Density-matrix conditions for a 12-site piece of the triangular lattice in the Hubbard model

The sites, with one orbital each, lie on a triangular grid:

     1       2   3
   4   5       6
 7   8   9  10  11
          12

The 18 nearest-neighbour bonds are 2–3, 4–5, 7–8–9–10–11, 1–4, 1–5, 2–6, 3–6, 4–7, 4–8, 5–8, 5–9, 6–10, 6–11, 9–12 and 10–12. The Hamiltonian is H = −t Σ hᵢⱼ + U Σ nᵢ↑nᵢ↓, where hᵢⱼ = Σσ (c†ᵢσ cⱼσ + h.c.) hops along a bond. Here t = 1 and U = 6, so energies are in units of t.

We bound E₀, the lowest energy of this finite lattice model with 14 electrons and any spin, by minimizing ⟨H⟩ under conditions that every two-electron density matrix obeys. The dual solutions are verified in interval arithmetic.

Bounds are rounded outwards (lower ones down, upper ones up). Gaps, gains and their percentages come from the printed numbers.

The one-electron levels are −3.382, −2.699, −1.694, −0.618 (twice), 0.148, 1, 1.295, 1.385, 1.618 (twice) and 1.947, so 14 free electrons close a shell below a gap of 0.295. The best determinant found, which breaks spin symmetry with |n↑ − n↓| up to 0.89, gives E₀ ≤ 4.691 and a Lanczos vector of spin 0 over 627,264 determinants gives E₀ ≤ 3.255, a correlation energy of 1.436.

Averaged over spin rotations and the four permutations of the sites that preserve H, the one- and two-electron density matrices have 2415 distinct entries, which fix ⟨H⟩ and are tied by ⟨Σnᵢ⟩ = 14 and ⟨c†c(Σnᵢ − 14)⟩ = 0. Condition D asks for ⟨A†A⟩ ≥ 0 for every combination A of products cc, which gives blocks of 78 singlet and 66 triplet pairs. Alone, it lets all 91 electron pairs take the ground state of two electrons with the one-body terms divided by 13. That energy is at least −0.4738 for a singlet and −0.4678 for a triplet, so E₀ ≥ 91×(−0.4738) = −43.1158. This puts 10.93 electrons in one orbital.

Q does the same for c†c†, and G for c†c less a constant, with 144 charge and 144 spin operators. T1 and T2 ask for ⟨A†A + AA†⟩ ≥ 0 with A made of ccc or of c†cc, in which three-electron terms cancel. Here their terms lie on at most two sites or on one of the 28 connected triples. Symmetry splits the blocks further.

conditions | largest block | seconds | E₀ ≥ | gap/correlation energy
DQ | 49 | 5.8 | −0.551 | 265%
DG | 86 | 9.4 | 0.192 | 213%
DQG | 86 | 10 | 1.976 | 89%
DQG + T1 | 111 | 14 | 2.200 | 73%
DQG + T2 terms within a bond | 86 | 12 | 2.083 | 82%
DQG + T2 terms on any two sites | 240 | 18 | 2.271 | 69%
DQG + T1 + T2 | 342 | 33 | 2.614 | 45%

The optima found violate the missing conditions by these lowest eigenvalues, for A with a unit vector of coefficients over distinct products of spin orbitals.

optimum | Q (singlet, triplet) | G (charge, spin) | T1 (spin ½, 3/2) | T2 (spin ½, 3/2)
D | −5.8, −5.8 | −32, −66 | −4.7, −3.5 | −35, −35
DQ | imposed | −0.47, −0.54 | −0.086, −0.051 | −0.55, −0.53
DG | −0.17, −0.076 | imposed | −0.12, −0.021 | −0.19, −0.10
DQG | imposed | imposed | −0.072, ≥ 0 | −0.077, −0.047
DQG + T1 | imposed | imposed | imposed | −0.042, −0.047

A most violated T2 operator at the DQG optimum has 4%, 60% and 36% of its weight on one, two and three sites. Of the 0.638 that T1 and T2 gain together, T1 alone brings 35% and T2 within bonds 17%. Taking one block out of DQG lowers its unrounded bound by 1.471 for Q's singlets, 0.470 for G's spin block, 0.183 for D's singlets, 0.106 for Q's triplets and 0.048 for G's charge block, and by under 0.001 for D's triplets. Some of the uncertified optimal moments compare with the symmetry-averaged trial state's as follows.

moment | DQ | DQG | all five | trial state
⟨n₁⟩ | 1.183 | 1.159 | 1.165 | 1.120
⟨n₂⟩ | 1.160 | 1.175 | 1.174 | 1.222
⟨n₄⟩ | 1.159 | 1.172 | 1.154 | 1.085
⟨n₅⟩ | 1.167 | 1.167 | 1.164 | 1.178
⟨n₆⟩ | 1.141 | 1.169 | 1.159 | 1.188
⟨n₁↑n₁↓⟩ | 0.188 | 0.173 | 0.187 | 0.157
⟨n₂↑n₂↓⟩ | 0.164 | 0.184 | 0.188 | 0.229
⟨n₄↑n₄↓⟩ | 0.171 | 0.203 | 0.199 | 0.154
⟨n₅↑n₅↓⟩ | 0.178 | 0.197 | 0.203 | 0.226
⟨n₆↑n₆↓⟩ | 0.156 | 0.211 | 0.221 | 0.262
⟨h₁₄⟩ | 0.908 | 0.730 | 0.733 | 0.874
⟨h₁₅⟩ | 0.840 | 0.708 | 0.679 | 0.643
⟨h₂₃⟩ | 0.757 | 0.610 | 0.515 | 0.445
⟨h₂₆⟩ | 0.739 | 0.699 | 0.729 | 0.781
⟨h₄₅⟩ | 0.412 | 0.470 | 0.487 | 0.371
⟨S₁·S₄⟩ | −0.432 | −0.166 | −0.173 | −0.331
⟨S₁·S₅⟩ | −0.354 | −0.151 | −0.141 | −0.115
⟨S₂·S₃⟩ | −0.347 | −0.071 | 0.017 | 0.133
⟨S₂·S₆⟩ | −0.274 | −0.113 | −0.135 | −0.105
natural occupation 6 | 1.850 | 1.588 | 1.562 | 1.537
natural occupation 7 | 0.781 | 0.870 | 0.917 | 1.000
natural occupation 8 | 0.540 | 0.679 | 0.674 | 0.992
natural occupation 9 | 0.501 | 0.639 | 0.605 | 0.416

As the electron number N varies, the first three rungs give these lower bounds.

N | best determinant | trial spin | E₀ ≤ | DQ | DG | DQG | last gap/correlation energy
10 | −8.275 | 0 | −10.655 | −14.976 | −11.929 | −11.747 | 46%
11 | −6.280 | 1/2 | −8.474 | −13.672 | −10.146 | −9.988 | 69%
12 | −4.123 | 0 | −5.878 | −11.027 | −7.450 | −7.182 | 74%
13 | 0.160 | 1/2 | −1.621 | −6.488 | −3.968 | −3.139 | 85%
14 | 4.691 | 0 | 3.255 | −0.551 | 0.192 | 1.976 | 89%
15 | 9.643 | 1/2 | 8.622 | 5.923 | 4.948 | 7.730 | 87%
16 | 15.174 | 1 | 14.511 | 12.722 | 10.263 | 13.877 | 96%